Closed-form bounds for a benzenoid C₃₄H₂₀ hydrocarbon of eight rings in the Hubbard model

The molecule is C₃₄H₂₀, with the SMILES c1ccc2cc3cc4cc5c(cc4cc3cc2c1)c1ccccc1c1ccc2ccccc2c15. Its 34 carbons, numbered in that order, have one π orbital each, and the 41 bonds are 1–2–…–18, 19–20–…–34, 1–18, 4–17, 6–15, 8–13, 10–34, 11–19, 19–24, 25–34 and 28–33. The Hamiltonian is H = −t Σ hᵢⱼ + U Σ nᵢ↑nᵢ↓, where hᵢⱼ = Σσ (c†ᵢσ cⱼσ + h.c.) hops along a bond. Here t = 1 and U = 8, so energies are in units of t.

We bracket E₀, the lowest energy of this finite lattice model with 34 π electrons, from the bond graph and its spectrum. Working figures are rounded, while bounds come from interval arithmetic.

Bounds are rounded outwards (lower ones down, upper ones up), and working figures to the nearest. Gaps and percentages come from the printed bounds.

The graph is bipartite, with the 17 atoms 1, 3, 5, 7, 9, 11, 13, 15, 17, 20, 22, 24, 26, 28, 30, 32 and 34 on one sublattice and 17 on the other, so by Lieb's theorem the ground state has spin 0. Its adjacency matrix A has no zero eigenvalues, and the eigenvalues are ±x, where y = x² solves y¹⁷ − 41y¹⁶ + 758y¹⁵ − … − 1024 = 0. So x = 2.60067, 2.43542, 2.22328, 2.12419, 1.82333, 1.69805, 1.48584, 1.47147, 1.34320, 1.24811, 1.14496, 1.09038, 0.91707, 0.83655, 0.70053, 0.55918 and 0.25127. Dropping the repulsion gives E₀ ≥ −2Σx ≥ −47.907.

At half filling the repulsion equals 4Σ(nᵢ − 1)². Give each atom all of its repulsion and half of each hop. Its d neighbours act as one orbital with hopping √d/2, so that star's lowest energy is 2 − √(4 + d). With 20 of degree 2 and 14 of degree 3, E₀ ≥ −20×0.4495 − 14×0.6458 = −18.0312.

Langer and Mattis's bound splits H − 68 by spin, into two copies of Tσ + 2Σsᵢ(nᵢσ − ½), where Tσ is one spin's hopping and sᵢ = 2nᵢ,−σ − 1 = ±1 is conserved. With s the diagonal matrix of those signs, each is at least −½tr√(A² + 4 − 2(As + sA)). Changing sign on one sublattice reverses only the last term, so by concavity it can be dropped:
E₀ ≥ 68 − tr√(A² + 4) ≈ 68 − 2(3.2808 + 3.1514 + 2.9905 + 2.9176 + 2.7064 + 2.6236 + 2.4915 + 2.4830 + 2.4092 + 2.3575 + 2.3045 + 2.2779 + 2.2002 + 2.1679 + 2.1191 + 2.0767 + 2.0157) = −17.1470, and the certified bound is E₀ ≥ −17.148.

Counting closed walks avoids the eigenvalues. From tr A² = 82, Jensen's inequality gives E₀ ≥ 68 − 34√(41/17 + 4) ≥ −18.093. The graph has 41 bonds, 62 two-bond paths, 94 three-bond paths, 14 three-armed stars and eight 6-cycles, so tr A⁴ = 2×41 + 4×62 = 330 and tr A⁶ = 2×41 + 12×62 + 6×94 + 12×14 + 12×8 = 1654. The Gauss rule with these moments of y = x² has nodes at the roots of 562y² − 3647y + 3341, 1.104 and 5.385, with weights 23.614 and 10.386. It can only overestimate √(y + 4), whose fourth derivative is negative, so E₀ ≥ −17.167, which recovers 98% of the 0.945 that Jensen lost.

For upper bounds, let the two spins fill the negative levels of −A with opposite staggered potentials ±Δ. At Δ = 3.7, with ω = √(x² + Δ²), each eigenvalue ±x contributes −x²/ω to the hopping energy and Δ/ω to the total staggered moment.

x | eigenvalues | ω | x²/ω | Δ/ω
2.60067 | 2 | 4.52255 | 1.49550 | 0.81812
2.43542 | 2 | 4.42959 | 1.33901 | 0.83529
2.22328 | 2 | 4.31659 | 1.14511 | 0.85716
2.12419 | 2 | 4.26640 | 1.05761 | 0.86724
1.82333 | 2 | 4.12487 | 0.80597 | 0.89700
1.69805 | 2 | 4.07104 | 0.70826 | 0.90886
1.48584 | 2 | 3.98719 | 0.55370 | 0.92797
1.47147 | 2 | 3.98186 | 0.54377 | 0.92921
1.34320 | 2 | 3.93627 | 0.45835 | 0.93998
1.24811 | 2 | 3.90484 | 0.39894 | 0.94754
1.14496 | 2 | 3.87310 | 0.33847 | 0.95531
1.09038 | 2 | 3.85732 | 0.30823 | 0.95922
0.91707 | 2 | 3.81196 | 0.22063 | 0.97063
0.83655 | 2 | 3.79339 | 0.18448 | 0.97538
0.70053 | 2 | 3.76573 | 0.13032 | 0.98255
0.55918 | 2 | 3.74202 | 0.08356 | 0.98877
0.25127 | 2 | 3.70852 | 0.01702 | 0.99770

The hopping energy is −19.57786, and the moment per atom is m = 0.926937. Each atom's double occupancy is (1 − mᵢ²)/4, and uneven moments only lower the total, so this spin-density wave's repulsion is at most 68(1 − m²) ≈ 9.57357, and E₀ ≤ −10.004. A self-consistent unrestricted determinant reaches −10.017, with |n↑ − n↓| = 0.94 (1, 2, 3, 5, 7, 9, 12, 14, 16, 18, 20, 21, 22, 23, 26, 27, 29, 30, 31, 32) and 0.91 (4, 6, 8, 10, 11, 13, 15, 17, 19, 24, 25, 28, 33, 34) on the atoms in brackets.

A product of singlets puts the six-electron ground state on the hexagons {1, 2, 3, 4, 17, 18}, {6, 7, 8, 13, 14, 15}, {19, 20, 21, 22, 23, 24} and {25, 26, 27, 28, 33, 34} (at most −2.0481 each) and the two-electron one on 9–10, 11–12, 29–30 and 31–32 (4 − √20 = −0.4721 each), and leaves one electron on each of atoms 5 and 16. The other 13 bonds average to zero, so E₀ ≤ −10.080.

With the product of singlets, −17.148 ≤ E₀ ≤ −10.080, a gap of 70% of that state's binding energy from separate atoms. The ground state is also a trial state at any other U′, with energy E₀ + (U′ − 8)D, where D = Σ⟨nᵢ↑nᵢ↓⟩. Langer and Mattis's bound is −29.992 at U′ = 3 and −6.055 at U′ = 26.5, so (−6.055 + 10.080)/18.5 ≤ D ≤ (−10.080 + 29.992)/5. The mean double occupancy D/34 therefore lies between 0.006 and 0.118.